Bottom of the lowest band, from local energies, in a face-centred cubic lattice with space group Fm3̄c

A particle in the infinite continuum has H = −∇² + V, where

V = −20 C₁
C₁ = cos 5x cos 3y cos z − cos 5x cos y cos 3z + cyclic

Lengths are in units of a/2π and energies of (2πħ/a)²/2m, for a cube of side a. Reciprocal vectors G = (h, j, l) have integer entries that are all even or all odd, and |G|² = h² + j² + l². Bound the least energy E₀, which is measured from V's mean. “+ cyclic” adds the two images, under x → y → z → x, of all the terms before it in its sum.

Bounds and percentage ranges are rounded outwards (lower limits down, upper ones up). Percentages come from the printed numbers.

Term by term V ≥ −(20×6) = −120, and subdividing the cell proves V ≥ v = −59.5. To improve on E₀ ≥ −59.5, write H = (∇ + ∇S)†·(∇ + ∇S) + ε, with S real and periodic. Here ε = V + ∇²S − |∇S|² is the local energy of exp(−S). The first term is nonnegative and annihilates exp(−S), so min ε ≤ E₀ ≤ max ε (Barta).

Build S from C₁. Each symmetrized wave C below has −∇²C = tC, so its coefficient in ∇Cᵢ·∇Cⱼ is that in CᵢCⱼ times (tᵢ + tⱼ − t)/2.

wave | t | size at most
C₁ | 35 | 6
C₂ = cos 2x + cos 2y + cos 2z | 4 | 3
C₃ = cos(2x + 2y) + cos(2x − 2y) + cyclic | 8 | 6
C₄ = cos 2x cos 2y cos 2z | 12 | 1
C₅ = cos 4x cos 2y + cos 4x cos 2z + cyclic | 20 | 6
C₆ = cos 4x cos 2y cos 2z + cyclic | 24 | 3
C₇ = cos(4x + 4y) + cos(4x − 4y) + cyclic | 32 | 6
C₈ = cos 6x + cos 6y + cos 6z | 36 | 3
C₉ = cos 4x cos 4y cos 2z + cyclic | 36 | 3
C₁₀ = cos 6x cos 2y + cos 6x cos 2z + cyclic | 40 | 6
C₁₁ = cos 6x cos 2y cos 2z + cyclic | 44 | 3
C₁₂ = cos 6x cos 4y + cos 6x cos 4z + cyclic | 52 | 6
C₁₃ = cos 6x cos 4y cos 2z + cos 6x cos 2y cos 4z + cyclic | 56 | 6
C₁₄ = cos 8x cos 2y + cos 8x cos 2z + cyclic | 68 | 6
C₁₅ = cos 6x cos 4y cos 4z + cyclic | 68 | 3
C₁₆ = cos 8x cos 2y cos 2z + cyclic | 72 | 3
C₁₇ = cos(6x + 6y) + cos(6x − 6y) + cyclic | 72 | 6
C₁₈ = cos 8x cos 4y cos 2z + cos 8x cos 2y cos 4z + cyclic | 84 | 6
C₁₉ = cos 6x cos 6y cos 4z + cyclic | 88 | 3
C₂₀ = cos 8x cos 4y cos 4z + cyclic | 96 | 3
C₂₁ = cos 10x + cos 10y + cos 10z | 100 | 3
C₂₂ = cos 10x cos 2y + cos 10x cos 2z + cyclic | 104 | 6
C₂₃ = cos 8x cos 6y cos 2z + cos 8x cos 2y cos 6z + cyclic | 104 | 6
C₂₄ = cos 10x cos 2y cos 2z + cyclic | 108 | 3
C₂₅ = cos 6x cos 6y cos 6z | 108 | 1
C₂₆ = cos 8x cos 6y cos 4z + cos 8x cos 4y cos 6z + cyclic | 116 | 6
C₂₇ = cos 10x cos 4y cos 2z + cos 10x cos 2y cos 4z + cyclic | 120 | 6
C₂₈ = cos(8x + 8y) + cos(8x − 8y) + cyclic | 128 | 6
C₂₉ = cos 10x cos 4y cos 4z + cyclic | 132 | 3
C₃₀ = cos 8x cos 8y cos 2z + cyclic | 132 | 3
C₃₁ = cos 10x cos 6y + cos 10x cos 6z + cyclic | 136 | 6
C₃₂ = cos 10x cos 6y cos 2z + cos 10x cos 2y cos 6z + cyclic | 140 | 6

C₁² = 3/4 + (1/4) C₂ − (1/4) C₃ − (3/4) C₄ − (1/4) C₅ + (1/2) C₆ − (1/4) C₇ + (1/4) C₈ + (1/2) C₉ + (1/8) C₁₀ + (1/2) C₁₁ − (1/4) C₁₂ + (1/4) C₁₃ − (1/4) C₁₄ − (1/4) C₁₅ − (1/2) C₁₆ − (1/8) C₁₇ + (1/4) C₁₈ − (1/2) C₁₉ + (1/2) C₂₀ + (1/4) C₂₁ + (1/8) C₂₂ + (1/4) C₂₃ − (1/4) C₂₄ − (3/4) C₂₅ + (1/4) C₂₆ − (1/4) C₂₇ − (1/8) C₂₈ − (1/4) C₂₉ − (1/4) C₃₀ + (1/8) C₃₁ + (1/8) C₃₂, so |∇C₁|² = 105/4 + (33/4) C₂ − (31/4) C₃ − (87/4) C₄ − (25/4) C₅ + (23/2) C₆ − (19/4) C₇ + (17/4) C₈ + (17/2) C₉ + (15/8) C₁₀ + (13/2) C₁₁ − (9/4) C₁₂ + (7/4) C₁₃ − (1/4) C₁₄ − (1/4) C₁₅ + (1/2) C₁₆ + (1/8) C₁₇ − (7/4) C₁₈ + (9/2) C₁₉ − (13/2) C₂₀ − (15/4) C₂₁ − (17/8) C₂₂ − (17/4) C₂₃ + (19/4) C₂₄ + (57/4) C₂₅ − (23/4) C₂₆ + (25/4) C₂₇ + (29/8) C₂₈ + (31/4) C₂₉ + (31/4) C₃₀ − (33/8) C₃₁ − (35/8) C₃₂

For S = s₁C₁, ε has mean −26.25 s₁², and its terms include C₁ times −20 − 35 s₁.

The coefficient −4/7 would make ∇²S cancel V. Tuned for a term-by-term estimate, S = −0.17 C₁ gives
ε = −0.758625 − 14.05 C₁ − 0.238425 C₂ + 0.223975 C₃ + 0.628575 C₄ + 0.180625 C₅ − 0.33235 C₆ + 0.137275 C₇ − 0.122825 C₈ − 0.24565 C₉ − 0.0541875 C₁₀ − 0.18785 C₁₁ + 0.065025 C₁₂ − 0.050575 C₁₃ + 0.007225 C₁₄ + 0.007225 C₁₅ − 0.01445 C₁₆ − 0.0036125 C₁₇ + 0.050575 C₁₈ − 0.13005 C₁₉ + 0.18785 C₂₀ + 0.108375 C₂₁ + 0.0614125 C₂₂ + 0.122825 C₂₃ − 0.137275 C₂₄ − 0.411825 C₂₅ + 0.166175 C₂₆ − 0.180625 C₂₇ − 0.1047625 C₂₈ − 0.223975 C₂₉ − 0.223975 C₃₀ + 0.1192125 C₃₁ + 0.1264375 C₃₂.
The waves add up to at most 101.75 in size, so E₀ ≥ −102.6, which is no better than v.

Tuned for the true minimum, S = −0.34 C₁ gives
ε = −3.0345 − 8.1 C₁ − 0.9537 C₂ + 0.8959 C₃ + 2.5143 C₄ + 0.7225 C₅ − 1.3294 C₆ + 0.5491 C₇ − 0.4913 C₈ − 0.9826 C₉ − 0.21675 C₁₀ − 0.7514 C₁₁ + 0.2601 C₁₂ − 0.2023 C₁₃ + 0.0289 C₁₄ + 0.0289 C₁₅ − 0.0578 C₁₆ − 0.01445 C₁₇ + 0.2023 C₁₈ − 0.5202 C₁₉ + 0.7514 C₂₀ + 0.4335 C₂₁ + 0.24565 C₂₂ + 0.4913 C₂₃ − 0.5491 C₂₄ − 1.6473 C₂₅ + 0.6647 C₂₆ − 0.7225 C₂₇ − 0.41905 C₂₈ − 0.8959 C₂₉ − 0.8959 C₃₀ + 0.47685 C₃₁ + 0.50575 C₃₂.
Subdivision proves −26.6 ≤ ε ≤ 25 everywhere.

Since min ε is concave in S, it can be maximized numerically, and then proved by subdivision. The listed waves join S in order of their terms' sizes in the last ε above. The shortfall is measured from the upper end of −13.09 ≤ E₀ ≤ −13.08, which Ritz's method and a Schur complement give in 570 fully symmetric functions (the ground state is positive, so it has that symmetry).

waves in S | rounded coefficient of C₁ | E₀ ≥ | relative shortfall | time
C₁ | −0.34 | −26.6 | 103% | 2.4 s
+ C₃, C₅ | −0.37 | −23.0 | 76% | 1.9 s
+ C₆, C₂₆, C₂₇ | −0.40 | −21.9 | 67% | 3.4 s
+ C₂, C₇, C₉, C₂₃, C₃₂ | −0.43 | −19.4 | 48% | 3.8 s

The dual of the first row minimizes the energy over densities subject only to the uncertainty relation ⟨−∇²⟩ ≥ (1225/4) ⟨C₁⟩²/⟨105/4 + (33/4) C₂ − (31/4) C₃ − (87/4) C₄ − (25/4) C₅ + (23/2) C₆ − (19/4) C₇ + (17/4) C₈ + (17/2) C₉ + (15/8) C₁₀ + (13/2) C₁₁ − (9/4) C₁₂ + (7/4) C₁₃ − (1/4) C₁₄ − (1/4) C₁₅ + (1/2) C₁₆ + (1/8) C₁₇ − (7/4) C₁₈ + (9/2) C₁₉ − (13/2) C₂₀ − (15/4) C₂₁ − (17/8) C₂₂ − (17/4) C₂₃ + (19/4) C₂₄ + (57/4) C₂₅ − (23/4) C₂₆ + (25/4) C₂₇ + (29/8) C₂₈ + (31/4) C₂₉ + (31/4) C₃₀ − (33/8) C₃₁ − (35/8) C₃₂⟩. These means are uncertified:

mean of | relaxed density | ground state
C₁ | 1.9 | 1.4
−∇² | 11 | 15

Second-order perturbation theory gives −20²×(3/4)/35 ≈ −8.571, which is provably too high, by 34% to 35% of |E₀|.